Free energy of the repulsive lattice gas on the bilayer trellis lattice

The infinite bilayer trellis lattice has sites A, B, C and D in each cell (x,y). The bonds are A–A(1,0), A–B, A–C, A–C(−1,0), A–C(0,−1), B–B(1,0), B–D, B–D(−1,0), B–D(0,−1), C–C(1,0), C–D, D–D(1,0) and their translates, where a bare letter means cell 0. Each site holds n = 0 or 1 particles. The Boltzmann weight has a factor (1/2)^(nᵢnⱼ) for each bond and 8^nᵢ for each site. Z sums these weights on a box of N sites with free boundaries. Bound p = lim (ln Z)/N, which is −βf per site.

Bounds are rounded outwards (lower ones down, upper ones up). Gaps and percentages come from the printed numbers.

The best product state found is uniform. By Gibbs–Bogoliubov, p is at least any state's entropy plus its mean log weight, here ln 2 + (3/4) ln(1/2) + (1/2) ln 8, so p ≥ 1.2130.

Order the sites by y, then x, then letter, and write the weight as a product of one factor W per site, which depends on that site and on a few earlier ones, its shield. Summing over the last site turns its W into a number R(shield), and so on backwards, so each site multiplies Z by between min R and max R. Moving a positive factor from some sites in one W to their translates in another leaves p unchanged, and can make R more even. Each site is numbered 0, and its shield 1, 2, … is the first k of its list, but always includes those before the semicolon, with which it interacts.
A: C(−1,0), A(−1,0), C(0,−1); D(−1,0), C(1,−1), B(−1,0), D(0,−1), D(1,−1), C(2,−1)
B: A, D(−1,0), B(−1,0), D(0,−1); D(1,−1), D(2,−1), C(−1,0), C(1,−1), C(2,−1)
C: A, C(−1,0); B, C(1,−1), D(−1,0), C(2,−1), D(1,−1), D(2,−1), C(3,−1)
D: C, B, D(−1,0); D(1,−1), D(2,−1), A, C(1,−1), C(2,−1), D(3,−1)

With nothing moved, only the sites that interact with site 0 matter.
A: W = (1/2)^(n₀n₁ + n₀n₂ + n₀n₃) · 8^n₀, so R(000) = 1 + 8 = 9, R(001) = R(010) = R(100) = 1 + 4 = 5, R(011) = R(101) = R(110) = 1 + 2 = 3, R(111) = 2.
B: W = (1/2)^(n₀n₁ + n₀n₂ + n₀n₃ + n₀n₄) · 8^n₀, so R(0000) = 1 + 8 = 9, R(0001) = R(0010) = R(0100) = R(1000) = 1 + 4 = 5, R(0111) = R(1011) = R(1101) = R(1110) = 2, R(1111) = 1 + 1/2 = 3/2, and otherwise R = 3.
C: W = (1/2)^(n₀n₁ + n₀n₂) · 8^n₀, so R(00) = 1 + 8 = 9, R(01) = R(10) = 1 + 4 = 5, R(11) = 1 + 2 = 3.
D: W = (1/2)^(n₀n₁ + n₀n₂ + n₀n₃) · 8^n₀, so R(000) = 1 + 8 = 9, R(001) = R(010) = R(100) = 1 + 4 = 5, R(011) = R(101) = R(110) = 1 + 2 = 3, R(111) = 2.
Hence 2 × 3/2 × 3 × 2 ≤ e^(4p) ≤ 9 × 9 × 9 × 9, and 0.722 ≤ p ≤ 2.198.

At k = 2, move factors from 2 of A to 0 of A; 1 of A to 0 of C; 3 of A to 0 of C; 3 of B to 0 of B; 2 of C to 0 of C; 2 of D to 0 of B; 1 of D to 0 of C and 3 of D to 0 of D.
A: W = (1/2)^(n₀n₁ + n₀n₂ + n₀n₃) · 8^n₀ · (7/11)^(n₀ − n₁ − n₂ − n₃), so R(000) = 1 + 56/11 = 67/11, R(001) = R(010) = R(100) = 11/7 + 4 = 39/7, R(011) = R(101) = R(110) = 121/49 + 22/7 = 275/49, R(111) = 1331/343 + 121/49 = 2178/343.
B: W = (1/2)^(n₀n₁ + n₀n₂ + n₀n₃ + n₀n₄) · 8^n₀ · (5/8)^(n₀ − n₃) · (7/11)^n₀, so R(0000) = 1 + 35/11 = 46/11, R(0001) = R(0100) = R(1000) = 57/22, R(0010) = 228/55, R(0011) = R(0110) = R(1010) = 158/55, R(0101) = R(1001) = R(1100) = 79/44, R(0111) = R(1011) = R(1110) = 123/55, R(1101) = 1 + 35/88 = 123/88, R(1111) = 211/110.
C: W = (1/2)^(n₀n₁ + n₀n₂) · 8^n₀ · (7/11)^(3n₀) · (5/7)^(n₀ − n₂), so R(00) = 1 + 1.473 = 2.473, R(01) = 1.400 + 1.031 = 2.431, R(10) = 1 + 0.736 = 1.736, R(11) = 1.400 + 0.515 = 1.915.
D: W = (1/2)^(n₀n₁ + n₀n₂ + n₀n₃) · 8^n₀ · (11/7)^(−n₀ + n₁ + n₂ + n₃), so R(000) = 1 + 56/11 = 67/11, R(001) = R(010) = R(100) = 11/7 + 4 = 39/7, R(011) = R(101) = R(110) = 121/49 + 22/7 = 275/49, R(111) = 1331/343 + 121/49 = 2178/343.
Hence, rounding outwards, 39/7 × 123/88 × 1.736 × 39/7 ≤ e^(4p) ≤ 2178/343 × 46/11 × 2.473 × 2178/343, and 1.080 ≤ p ≤ 1.509.

Next, arbitrary moved factors are optimized for each side separately, the lower one by a local search. The upper bound is then the Markov entropy decomposition, which replaces the entropy per site by that of a site given its shield. Gaps are relative to Δ = p − 1.2130, the gain over uniformly random states, which is 0.0418 at the midpoint of the best bounds.
k | shield states | p ≥ | p ≤ | gap/Δ | time
2 | 36 | 1.227 | 1.287 | 144% | 0.1 s
3 | 40 | 1.227 | 1.287 | 144% | 0.1 s
4 | 64 | 1.232 | 1.287 | 132% | 0.2 s
5 | 128 | 1.242 | 1.269 | 65% | 0.2 s
6 | 256 | 1.244 | 1.266 | 53% | 0.2 s
7 | 512 | 1.2511 | 1.2583 | 17% | 0.5 s
8 | 1,024 | 1.2532 | 1.2562 | 7.2% | 1 s
9 | 2,048 | 1.2539 | 1.2556 | 4.1% | 7 s

The Bethe approximation, 1.2578, lies 5.3% of Δ above the best upper bound. At k = 7, the upper bound is 2.198 with nothing moved, 1.3483 with one-site factors, 1.2587 with pairs, no better with triples and 1.2583 with four-site factors, as with all factors.

The local distribution that attains the k = 9 upper bound has, uncertified, ⟨nᵢnⱼ⟩ = 0.209 and ⟨nᵢ⟩ = 0.500, against 0.250 and 0.500 in the product state. With the weight 8^(nᵢ) changed to w^(nᵢ), the bounds on p are these.
w | product state ≥ | k = 7 ≥ | k = 7 ≤
3 | 0.781 | 0.8155 | 0.8210
5 | 0.991 | 1.0287 | 1.0355
6 | 1.074 | 1.1120 | 1.1190
8 | 1.213 | 1.2511 | 1.2583
10 | 1.327 | 1.3655 | 1.3726
15 | 1.551 | 1.5879 | 1.5944